Ground-state bootstrap of a Kerr oscillator and one linear mode with one-photon driving

Bosonic modes a and b have, with no cut-off on the number of quanta,
  H = a†²a² − 4a†a + 0.5(a† + a) + 4b†b − 0.5(b† + b) + 0.25(a†²b + b†a²) − 0.25(a†b†a + a†ab).
Bound its lowest eigenvalue E₀ on both sides.

Bounds, including derived ones, are rounded outwards (lower ones down, upper ones up). Widths and growth factors come from the printed numbers, and keep two significant digits.

Means are taken in a ground state, averaged over complex conjugation, so they are real. The equations of motion are
  [a, H] = 2a†a² + 0.5a†b − 0.25b†a − 0.25ab − 4a + 0.5
  [b, H] = −0.25a†a + 0.25a² + 4b − 0.5
Stationarity, ⟨[O, H]⟩ = 0, gives
  O = a: 2⟨a†a²⟩ − 0.25⟨ab⟩ + 0.25⟨b†a⟩ − 4⟨a⟩ + 0.5 = 0
  O = b: 0.25⟨a²⟩ − 0.25⟨a†a⟩ + 4⟨b⟩ − 0.5 = 0
  O = a²: 4⟨a†a³⟩ − 0.5⟨a²b⟩ − 0.5⟨b†a²⟩ + ⟨a†ab⟩ − 6⟨a²⟩ + ⟨a⟩ + 0.5⟨b⟩ = 0
  O = a†b: −2⟨a†b†a²⟩ − 0.25⟨b†ab⟩ + 0.25⟨b†²a⟩ + 8⟨b†a⟩ − 0.5⟨a⟩ − 0.5⟨b⟩ = 0
  O = ab: 2⟨a†a²b⟩ + 0.25⟨a³⟩ − 0.25⟨a†a²⟩ − 0.25⟨ab²⟩ − 0.25⟨b†ab⟩ + 0.5⟨b†²a⟩ − 0.75⟨a⟩ + 0.5⟨b⟩ = 0
No operator lowers the ground energy, so ⟨O†[H, O]⟩ ≥ 0:
  O = a: −2⟨a†²a²⟩ − 0.5⟨b†a²⟩ + 0.5⟨a†ab⟩ + 4⟨a†a⟩ − 0.5⟨a⟩ ≥ 0
  O = a†: 2⟨a†²a²⟩ + 0.5⟨b†a²⟩ − 0.5⟨a†ab⟩ + 0.5⟨a⟩ − 0.5⟨b⟩ − 4 ≥ 0
  O = b: −0.25⟨b†a²⟩ + 0.25⟨a†ab⟩ − 4⟨b†b⟩ + 0.5⟨b⟩ ≥ 0
  O = b†: 0.25⟨b†a²⟩ − 0.25⟨a†ab⟩ + 4⟨b†b⟩ − 0.5⟨b⟩ + 4 ≥ 0
  O = a†a: −⟨b†a²⟩ − 0.5⟨a⟩ ≥ 0
  O = a†b: 2⟨a†²b†a²b⟩ − 0.25⟨a†b†a³⟩ + 0.25⟨a†²a²b⟩ + 0.5⟨b†²a²b⟩ − 0.5⟨a†b†ab²⟩ − 4⟨a†b†ab⟩ − 0.25⟨b†a²⟩ + ⟨a†ab⟩ + 0.5⟨b†ab⟩ − 0.5⟨b†b²⟩ − 8⟨b†b⟩ + 0.5⟨b⟩ ≥ 0

For a short certificate, H equals −7.65 + v†Gv, where the positive pivots of G's Gaussian elimination show that it is a sum of squares:
  v = (a², b, a†a, b†, a, a†, 1), G = [0.0595, 0.25, 0, 0, 0.07443, 0, 0.0174; 0.25, 3.98271, −0.1505, 0, 0.0119, −0.02172, −0.776; 0, −0.1505, 0.9405, −0.0995, −0.18443, 0.11, −2.566; 0, 0, −0.0995, 0.01729, 0.02172, −0.0119, 0.276; 0.07443, 0.0119, −0.18443, 0.02172, 0.17415, −0.0174, 0.6797; 0, −0.02172, 0.11, −0.0119, −0.0174, 0.01735, −0.2897; 0.0174, −0.776, −2.566, 0.276, 0.6797, −0.2897, 7.61536], pivots ≈ 0.060, 2.9, 0.93, 0.0067, 0.0073, 0.0026, 0.041
So E₀ ≥ −7.65.

By themselves, squares O†O with O above weight 2 add nothing, since their leading terms can't cancel. They count in the rows that impose both ⟨O†O⟩ ≥ 0 and ⟨O†[H, O]⟩ ≥ 0. The weights are 1 for a and 2 for b. The table has the least and greatest ⟨H⟩ that the constraints allow, for all O up to a weight, from exactly checked semidefinite duals. The width between them is relative to 1.90, the best upper bound's gain over the best coherent state, whose energy is about −5.507. The solver failed at weight 3.

constraints | free moments | lower | upper | width | seconds
squares only | 16 | −7.477 | none | — | 0.01
both, weight 2 | 15 | −7.477 | −2.61 | 2.6 | 0.03
both, weight 4 | 66 | −7.40962277 | −7.40935 | 1.4×10⁻⁴ | 0.5

A trial state with 30 oscillator states a mode gives E₀ ≤ −7.40962208. With constraints left out at weight 4, each bound's distance from the opposite end of the best interval, [−7.40962277, −7.40962208], grows by the factor in brackets:

restriction | lower | upper
O above weight 2 only annihilates | −7.477 (×98000) | −2.61 (×18000)
O above weight 2 has at most one creation operator | −7.41055 (×1300) | −7.368 (×150)
no O above weight 2 mixes modes | −7.421 (×16000) | −7.362 (×170)
⟨O†[H, O]⟩ ≥ 0 only to weight 3, stationarity kept | −7.4190 (×14000) | −7.325 (×310)
⟨O†O⟩ only to weight 3 | −7.4161 (×9400) | −7.396 (×50)

With ⟨H⟩ at most the trial state's energy, the constraints bound other means, beside uncertified values.

mean of | certified at weight 4 | an optimum with squares only
a†a | [2.67666, 2.67670] | 2.69
b†b | [0.07368, 0.07369] | 0.089
a†²a² | [4.85346, 4.85359] | 4.80
a† + a | [−2.44207, −2.44204] | −2.35
a†² + a² | [1.28325, 1.28327] | 1.02
a†b + b†a | [−0.40136, −0.40135] | −0.33
a†b† + ab | [−0.76083, −0.76082] | −0.62
a†b†ab | [0.21077, 0.21079] | not fixed

The best coherent state, rounded to a = −1.5 and b = 0.1, gives E₀ ≤ −5.497. On the Fock states |1, 0⟩, |2, 0⟩, |3, 0⟩, |3, 1⟩, |4, 0⟩,
  H = [−4, 0.5√2, 0, 0, 0; 0.5√2, −6, 0.5√3, 0, 0; 0, 0.5√3, −6, −1.25, 1; 0, 0, −1.25, −2, 0; 0, 0, 1, 0, −4],
and the vector (0.17, −0.77, 1, 0.24, −0.31) gives E₀ ≤ −7.27. The ratio ⟨a†²a²⟩/⟨a†a⟩² is in [0.6774, 0.6775], so the number distribution is narrower than Poisson's. The covariance of a†a and b†b is positive, in [0.01352, 0.01358].